Stretching zero-point energy of fluoroalumane

Consider the 3 bonds of fluoroalumane (SMILES [F][AlH2]), leaving out all other motion: 1 is Al–F (1.655 Å, a = 1.83 Å⁻¹); 2 and 3 are Al–H (1.569 Å, a = 1.35 Å⁻¹). With Δrᵢ a bond's extension and aᵢ its Morse parameter, let xᵢ = aᵢΔrᵢ ∈ ℝ, pᵢ = −i∂/∂xᵢ and yᵢ = 1 − exp(−xᵢ). Wilson's kinetic matrix and B3LYP/def2-TZVPP force constants, rounded and without couplings under 0.4%, give symmetric matrices g and f. In cm⁻¹, H = p·gp + y·fy, with

p·gp = 5.06p₁² + 31.6(p₂² + p₃²) − 1.4(p₁p₂ + p₁p₃) − 1.3p₂p₃,
y·fy = 33800y₁² + 31000(y₂² + y₃²) + 1300(y₁y₂ + y₁y₃) + 920y₂y₃.

Bound its lowest eigenvalue E. All claims are about this model, not about experiment.

Bounds, including any figure marked "at least", are rounded outwards (lower ones down, upper ones up); within lower bounds, ε and d·η/2 are rounded up, and the bonds' energies down, while the full N is shrunk slightly. The percentages below come from the printed numbers.

Uncoupled, each bond would be a Morse oscillator with energy √(gᵢᵢfᵢᵢ) − gᵢᵢ/4, in all 412.290 + 2·981.847 = 2375.984. Since |2gᵢⱼpᵢpⱼ| ≤ ε(gᵢᵢpᵢ² + gⱼⱼpⱼ²) for ε = |gᵢⱼ|/√(gᵢᵢgⱼⱼ), and likewise for f, paying for the cross terms leaves the shares (0.888, 0.923, 0.923) of the gᵢᵢ and (0.958, 0.964, 0.964) of the fᵢᵢ. So E ≥ 380.31 + 2·926.31 = 2232.93, and with one quantum in bond 1 the next level is at least 2986.82.

Completing a square with any vector field F(x) gives p·gp ≥ div F − F·g⁻¹F. Take F = N(y − η) for a matrix N with diagonal d, so that div F = Σdᵢ(1 − yᵢ), and put η = f⁻¹d/2. What remains is a quadratic form, and

E ≥ tr N − d·η/2 whenever f − Nᵀg⁻¹N ⪰ 0.

For N = diag(390, 973.7, 973.7) that matrix has the pivots 3550, 573, 7.27, and E ≥ 2337.4 − 15.98. The choice N = √(gf) makes the matrix vanish. Its trace is half the sum of the harmonic frequencies 824.5, 1972.8, 1984.9, which before their rounding is at least 2391.0603. It has d = (412.37, 989.34, 989.34) and η = (0.00550, 0.0156, 0.0156), whose unrounded values give d·η/2 ≤ 16.5779. A rounded version that passes the test exactly is N = [412.36, −13.39, −13.39; −2.53, 989.33, −3.08; −2.53, −3.08, 989.33], which gives 2374.442.

From above, take the product of exp(−bᵢ(1 − mᵢ)xᵢ + bᵢyᵢ), with b = (81.73, 31.32, 31.32) and means ⟨y⟩ = m = (0.00552, 0.0156, 0.0156). Its energy is 1179.91 (kinetic) + 1179.98 (variances) + 16.57 (m·fm). Ritz's method multiplies it by polynomials in y. Each distance below is to the best opposite bound, 2374.489351 or 2374.489358, relative to the anharmonic correction 16.5779.

method | bound | distance | time
N diagonal | ≥ 2321.42 | 320% | 20 ms
N full (9 entries) | ≥ 2374.4824 | 0.042% | 4 ms
degree 0 (1 function) | ≤ 2376.5 | 12% | 20 ms
degree 2 (10 functions) | ≤ 2374.513 | 0.14% | 20 ms
degree 4 (35 functions) | ≤ 2374.48947 | 0.00072% | 30 ms
degree 6 (84 functions) | ≤ 2374.489358 | 4.2×10⁻⁵% | 30 ms

Temple's inequality, with the variance 0.003635 at degree 6 and the next level's bound 2986.82, gives E ≥ 2374.489351. That beats the full N. So 2374.489351 ≤ E ≤ 2374.489358 for fluoroalumane, and the uncoupled value is too high by at least 1.4.

Forcing some entries of N to zero, and maximizing its trace again, shows what the 2 kinds of pair with the largest |NᵢⱼNⱼᵢ| are worth; the loss is the fall in the lower bound. Couplings are relative to the geometric mean of the diagonal, and the correlation of the y's is the Ritz state's.

pairs | bonds | in g | in f | correlation | loss
(1,2) (1,3) | Al–F, Al–H | −0.055 | 0.020 | −0.034 | 33
(2,3) | Al–H, Al–H | −0.021 | 0.015 | −0.017 | 5.9

For other masses, recalculate the full N, and the Ritz value at degree 6 with b and m adapted to the new g. A deuteron on bond 2 makes g₂₂ = 16.37 and 2100.3193 ≤ E ≤ 2100.3273.

Gaps and ratios use the printed bounds unless stated. Intermediate decimals and uncertified values are each rounded from full precision. The final lower bound is from Temple's inequality. The rounded N that is printed proves less.